An electron in a layer with a Coulomb-like wall potential, an electric field and a Neumann wall: Temple and Lehmann bounds

In effective atomic units, H = −½ d²/dz² − 0.5/z − 0.1z acts in the 1D continuum region 0 < z < 6, with ψ = 0 at z = 0 and ∂ψ/∂z = 0 at z = 6. The electric force is 0.1, towards the right wall. Enclose E, the second level.

Bounds, including intermediate ones, are rounded outwards (lower ones down, upper ones up). Gaps and percentages come from the printed numbers.

If E < ρ ≤ E₃, the third level, then (H − E)(H − ρ) ≥ 0. That gives Temple's E ≥ ⟨H⟩ − variance/(ρ − ⟨H⟩) whenever ⟨H⟩ < ρ. A polynomial with two nodes whose local energy Hψ/ψ is proved to exceed 0.264 shows that E₃ does too. Rounding down, take ρ = 0.26.

Put z = 6x and write ψ = f(x). On 0 < x < 1,
  Hf = [−5x f″ − (30 + 216x²)f]/(360x).
The measure is dx, and f needs f(0) = 0 and f′(1) = 0. The first three basis functions are
  f₁ = 2x − x²,  Hf₁ = −5/36 + (1/12)x − (6/5)x² + (3/5)x³
  f₂ = 3x² − 2x³,  Hf₂ = −1/12 − (1/12)x + (1/6)x² − (9/5)x³ + (6/5)x⁴
  f₃ = 4x³ − 3x⁴,  Hf₃ = −(1/3)x + (1/6)x² + (1/4)x³ − (12/5)x⁴ + (9/5)x⁵
i, j | ⟨fᵢ, fⱼ⟩ | ⟨fᵢ, Hfⱼ⟩ | ⟨Hfᵢ, Hfⱼ⟩
1, 1 | 8/15 | −3001/10800 | 168857/1134000
1, 2 | 13/30 | −5839/25200 | 8143/64800
2, 2 | 13/35 | −997/5040 | 193/1800
1, 3 | 38/105 | −25/126 | 97751/907200
2, 3 | 9/28 | −31/180 | 140107/1512000
3, 3 | 2/7 | −7621/50400 | 335953/4158000

The 2×2 secular equation 4914000ε² + 3762360ε + 609533 = 0 has roots −0.53285 and −0.23278 (rounded up), so E ≤ −0.23278. Lehmann's vector, which maximizes the Temple bound, is near
  f = 17f₁ − 20f₂ = 34x − 77x² + 40x³,
  Hf = −25/36 + (37/12)x − (356/15)x² + (231/5)x³ − 24x⁴,
with ⟨H⟩ ≈ −0.23279 and variance 0.0043884. Subtracting 0.0043884/0.49279 ≈ 0.00891 gives E ≥ −0.24170.
The 3×3 secular equation ε³ + 0.473248ε² − 0.105744ε − 0.0382108 ≈ 0 has roots −0.53775, −0.23625 and 0.30077 (rounded up), so E ≤ −0.23625. Lehmann's vector is near
  f = 8f₁ − 12f₂ + 3f₃ = 16x − 44x² + 36x³ − 9x⁴,
  Hf = −1/9 + (2/3)x − (111/10)x² + (543/20)x³ − (108/5)x⁴ + (27/5)x⁵,
with ⟨H⟩ = −8059/36864 ≈ −0.2186 and variance 0.009515. Subtracting 0.009515/0.4786 ≈ 0.0199 gives E ≥ −0.2385.

More polynomials close the gap, which is given relative to Δ = E₃ − E ≈ 0.502:
functions | Ritz upper | Temple with Ritz's vector | Lehmann lower | gap/Δ | seconds
2 | −0.2327 | −0.2417 | −0.2417 | 0.018 | 0.003
3 | −0.2362 | −0.2480 | −0.2385 | 0.0046 | 0.003
4 | −0.2371 | −0.2416 | −0.2384 | 0.0026 | 0.004
5 | −0.237583 | −0.237615 | −0.237597 | 2.8e-5 | 0.006
7 | −0.2375865 | −0.2375910 | −0.2375887 | 4.4e-6 | 0.01
9 | −0.23758669508 | −0.23758669766 | −0.23758669594 | 1.7e-9 | 0.01

At ρ = 0.26, raising the lower bound from −0.2385 to −0.23758669594 closes 40% of the 3-function gap.

Local-energy bounds on the same level as the outer wall moves:
outer wall's z | lower | upper
4.2 | 0.05881 | 0.05882
5.4 | −0.16831 | −0.16830
6 | −0.23759 | −0.23758
7.8 | −0.37691 | −0.37690
The level crosses zero between z = 4.2 and 5.4.